Bounds on the charge gap of a C₁₂H₁₂ hydrocarbon with one pentagon in the Hubbard model

The molecule is C₁₂H₁₂, with the SMILES C=CC(=C)C(=C)C=C1C=CC=C1. Its 12 carbons, numbered in that order, have one π orbital each, and the 12 bonds are 1–2–3–4, 5–6, 7–8–9–10–11–12, 3–5, 5–7 and 8–12. The Hamiltonian is H = −t Σ hᵢⱼ + U Σ nᵢ↑nᵢ↓, where hᵢⱼ = Σσ (c†ᵢσ cⱼσ + h.c.) hops along a bond. Here t = 1 and U = 8, so energies are in units of t.

E(N) is the lowest energy of this finite lattice model with N π electrons and any spin. We bound Δ = E(13) + E(11) − 2E(12), the model's ionization energy less its electron affinity.

Bounds are rounded outwards (lower ones down, upper ones up). Differences and percentages come from the printed numbers.

The Hückel levels are −2.2343, −1.9625, −1.2873, −0.8206, −0.6180, −0.5276, 0.1611, 0.5715, 1.1497, 1.6180, 1.7855 and 2.1646, so 12 free electrons close a shell below a gap of 0.6887. Atom by atom, the frontier orbitals are (0.44, 0.23, −0.32, −0.61, 0.20, 0.39, 0.04, −0.18, −0.07, 0.15, 0.15, −0.07) at −0.5276 and (0.02, −0.003, −0.02, 0.10, −0.10, 0.60, −0.57, 0.19, 0.27, −0.23, −0.23, 0.27) at 0.1611.

energy | N = 11 | N = 12 | N = 13 | second difference
free electrons | −14.3730 | −14.9006 | −14.7395 | 0.6887
least interaction energy | 0 | 0 | 8 | 8
best determinant found (upper bounds) | −3.889 | −2.714 | 4.104 | 5.643
Lanczos vector (upper bounds) | −5.420 | −3.830 | 2.324 | 4.564

The Lanczos vectors have spins 1/2, 0 and 1/2. To prove Δ > 0, lower bounds on E(11) and E(13) must add up to more than 2×(−3.830) = −7.660. For each N we minimize ⟨H⟩ over moments for which ⟨A†B⟩ is a positive semidefinite matrix and ⟨A†(Σnᵢ − N)⟩ = 0, averaging over the symmetry (9↔12, 10↔11), and verify the dual solution in interval arithmetic. For N = 11 and 13 every multiplet has a member with total Sᶻ = ½, so that is fixed too. Rung 0 draws A and B from 1, cᵢσ, nᵢ, nᵢ↑nᵢ↓, cᵢ↑cᵢ↓ and the spins Sᵢ, and each later rung adds a family, all together with adjoints, spin-rotated images and i ↔ j.

rung | added | most moments | seconds | E(11) ≥ | E(12) ≥ | E(13) ≥ | Δ ≥ | Δ ≤
0 | – | 648 | 0.9 | −14.336 | −14.671 | −6.740 | −13.416 | 26.246
1 | nᵢ↓cᵢ↑ on the 12 atoms | 932 | 1.3 | −7.304 | −5.097 | 0.617 | 0.973 | 7.098
2 | Sᶻᵢcⱼ↑ + S⁻ᵢcⱼ↓ on the 12 bonds | 1944 | 9.0 | −6.411 | −4.336 | 1.515 | 2.764 | 5.576
3 | Sᶻᵢcₖ↑ + S⁻ᵢcₖ↓ on the 15 pairs i, k two bonds apart | 4087 | 67 | −6.174 | −4.042 | 1.811 | 3.297 | 4.988

Rung 1 is the first to prove Δ > 0. By the last, 12 electrons are favoured over both 11 and 13 for every chemical potential between −3.830 + 6.174 = 2.344 and 1.811 + 3.830 = 5.641. From rung 1 on, the interaction provably widens the free gap of 0.6887. Rung 2 shows that the determinants' 5.643 is too high. The last brackets on the three energies are 0.754, 0.212 and 0.513 wide, which makes that on Δ 1.691 wide, or 37% of the trial states' |Δ|.

Rung 2 gives these bounds when it is told less about the sector.

rung 2 with | E(11) ≥ | E(12) ≥ | E(13) ≥ | Δ ≥ | Δ ≤
no condition on Sᶻ | −6.431 | −4.336 | 1.481 | 2.710 | 5.576
only ⟨Σnᵢ⟩ = N | −6.431 | −4.336 | 1.481 | 2.710 | 5.576

These are some of the last rung's uncertified moments, with the symmetry-averaged trial states' in brackets.

moment | N = 11 | N = 12 | N = 13
⟨n₁⟩ | 0.965 (0.997) | 1.000 (1.000) | 1.027 (1.002)
⟨n₂⟩ | 0.936 (0.993) | 1.000 (1.000) | 1.048 (1.004)
⟨n₃⟩ | 0.884 (0.969) | 1.000 (1.000) | 1.086 (1.017)
⟨n₄⟩ | 0.950 (0.988) | 1.000 (1.000) | 1.038 (1.007)
⟨n₅⟩ | 0.873 (0.906) | 1.000 (1.000) | 1.105 (1.055)
⟨n₆⟩ | 0.949 (0.960) | 1.000 (1.000) | 1.040 (1.018)
⟨n₇⟩ | 0.891 (0.848) | 1.000 (0.999) | 1.101 (1.085)
Σ⟨nᵢ↑nᵢ↓⟩ | 0.336 (0.356) | 0.448 (0.429) | 1.355 (1.382)

For other values of U rung 2 gives:

U | E(11) | E(12) | E(13) | Δ ≥ | trial Δ | Δ ≤
1 | [−12.199, −12.037] | [−12.185, −12.110] | [−11.566, −11.494] | 0.455 | 0.689 | 0.839
2 | [−10.602, −10.234] | [−10.070, −9.834] | [−8.899, −8.684] | 0.167 | 0.750 | 1.222
4 | [−8.488, −7.768] | [−7.201, −6.708] | [−4.677, −4.154] | 0.251 | 1.494 | 2.480
16 | [−4.908, −3.888] | [−2.302, −1.994] | [11.082, 11.977] | 10.162 | 12.077 | 12.693